Is there a gap in a chain of 4 species with biased exchange?

Each site of an infinite chain has the states |0⟩, |1⟩, |2⟩, |3⟩, and H = Σhᵢ, where hᵢ acts on 2 consecutive sites as P₁ + P₂ + P₃ + P₄ + P₅ + P₆, with orthogonal projectors on
P₁: |01⟩ − 3|10⟩
P₂: 2|02⟩ − |20⟩
P₃: |03⟩ − 4|30⟩
P₄: |13⟩ − 2|31⟩
P₅: |23⟩ − 4|32⟩
P₆: the span of |11⟩, |22⟩
Bound Δ, the infimum of the positive spectrum over all finite defects and domain walls between zero-energy states.

All bounds are rounded outwards (lower ones down, upper ones up). The percentage width comes from the printed bounds, as does the factor after “at least”, which is rounded down.

The moves conserve the counts N(1), N(2) and N(3). Up to period 3, the repeating patterns on which no term acts are 0, 3 and 12.

Upper bounds. H maps a finite defect in such patterns only to other shapes and positions of it, and any positive level among these is at least Δ (z is the Bloch phase per step, tried at ±1). A search of hundreds of defects for low levels gave these examples:
- …000 1 000… only hops, in steps of 1. On it 10H = 10 − 3z − 3z⁻¹. At z = 1 this is 2/5.
- …000 2 000… only hops, in steps of 1. On it 5H = 5 − 2z − 2z⁻¹. At z = 1 this is 1/5.
- …1212 0 1212… and …2121 0 2121… form a closed class, which travels in steps of 2. On it 10H = [[3,−4−3z⁻¹], [−4−3z,17]]. At z = 1 the lowest level is (10 − 7√2)/10 ≤ 0.0100506.

On 3 sites, h₁+h₂ splits the strings on which it acts into connected classes. Those with the lowest nonzero levels are:
001 010 100: [[1,−3,0], [−3,10,−3], [0,−3,9]]/10, eigenvalues 0, 7/10, 13/10
002 020 200 (and 1 more with this spectrum): [[4,−2,0], [−2,5,−2], [0,−2,1]]/5, eigenvalues 0, 3/5, 7/5
003 030 300 (and 2 more with this spectrum): [[1,−4,0], [−4,17,−4], [0,−4,16]]/17, eigenvalues 0, 13/17, 21/17
011 101 110: [[11,−3,0], [−3,10,−3], [0,−3,19]]/10, eigenvalues 7/10, 13/10, 2
012 102 120: [[1,−3,0], [−3,17,−4], [0,−4,2]]/10, characteristic polynomial x(25x² − 50x + 7), eigenvalues 0, (5 − 3√2)/5, (5 + 3√2)/5
013 031 103 130 301 310: [[51,−68,−51,0,0,0], [−68,146,0,0,−40,0], [−51,0,163,−40,0,0], [0,0,−40,194,0,−68], [0,−40,0,0,177,−51], [0,0,0,−68,−51,289]]/170, characteristic polynomial x(x − 2)(425x² − 850x + 399)², eigenvalues 0, (85 − √442)/85 (×2), (85 + √442)/85 (×2), 2
022 202 220 (and 1 more with this spectrum): [[9,−2,0], [−2,5,−2], [0,−2,6]]/5, eigenvalues 3/5, 7/5, 2
123 132 312: [[5,−20,0], [−20,97,−34], [0,−34,68]]/85, characteristic polynomial x(85x² − 170x + 69), eigenvalues 0, (85 − 4√85)/85, (85 + 4√85)/85

Lower bounds. Let εₘ be the least nonzero level of m consecutive terms with open ends. Terms more than 1 apart commute, so their products are ≥ 0, and ‖h‖ ≤ 1. Squaring the block and adding its translates, as Knabe did, then gives Δ ≥ (mεₘ − 1)/(m − 1), which no length below makes positive. More flexibly, a semidefinite program makes Σᵢⱼhᵢhⱼ/(m − |i − j|) − γΣhᵢ/m + Y⊗1 − 1⊗Y ≥ 0 on the block, where Y acts on the excited states of m − 1 terms, within each class of strings that they connect. Over all translates Y cancels and only distant products are missing, so H² ≥ γH and Δ ≥ γ.
m | largest matrix | εₘ ≥ | in the class of | unknowns in Y | γ | seconds
2 | 6 | 0.1514 | 012 | 7 | none | 0.03
3 | 12 | 0.0842 | 0012 | 90 | 0.00967 | 0.2
4 | 30 | 0.0548 | 00012 | 905 | 0.0100504 | 0.7
5 | 90 | 0.0399 | 000012 | – | not run | 0.2

What mattered at m = 4. Each version of that inequality is limited by a worst block state (uncertified), whose products at distance 0, 1, … add up to about the best γ, in units of its energy. With Y = 0 it has 11, 34, 39, 16% of its energy on successive terms, whereas Y forces equal shares.
version | % of its energy in the leading parts of h | products by distance | γ
Y = 0 | P₂: 51, P₁: 49 | 1.000, −1.262, 0.004, 0.0001 | none
no products beyond distance 1 | P₂: 57, P₁: 43 | 1.0000, −0.9997 | 0.000277
full | P₁: 50, P₂: 50 | 1.0000, −0.9899, ≈0, ≈0 | 0.0100504

So 0.0100504 ≤ Δ ≤ 0.0100506, a width of 0.0020% of the upper bound. The level ε₅ exceeds Δ by a factor of at least 3.9.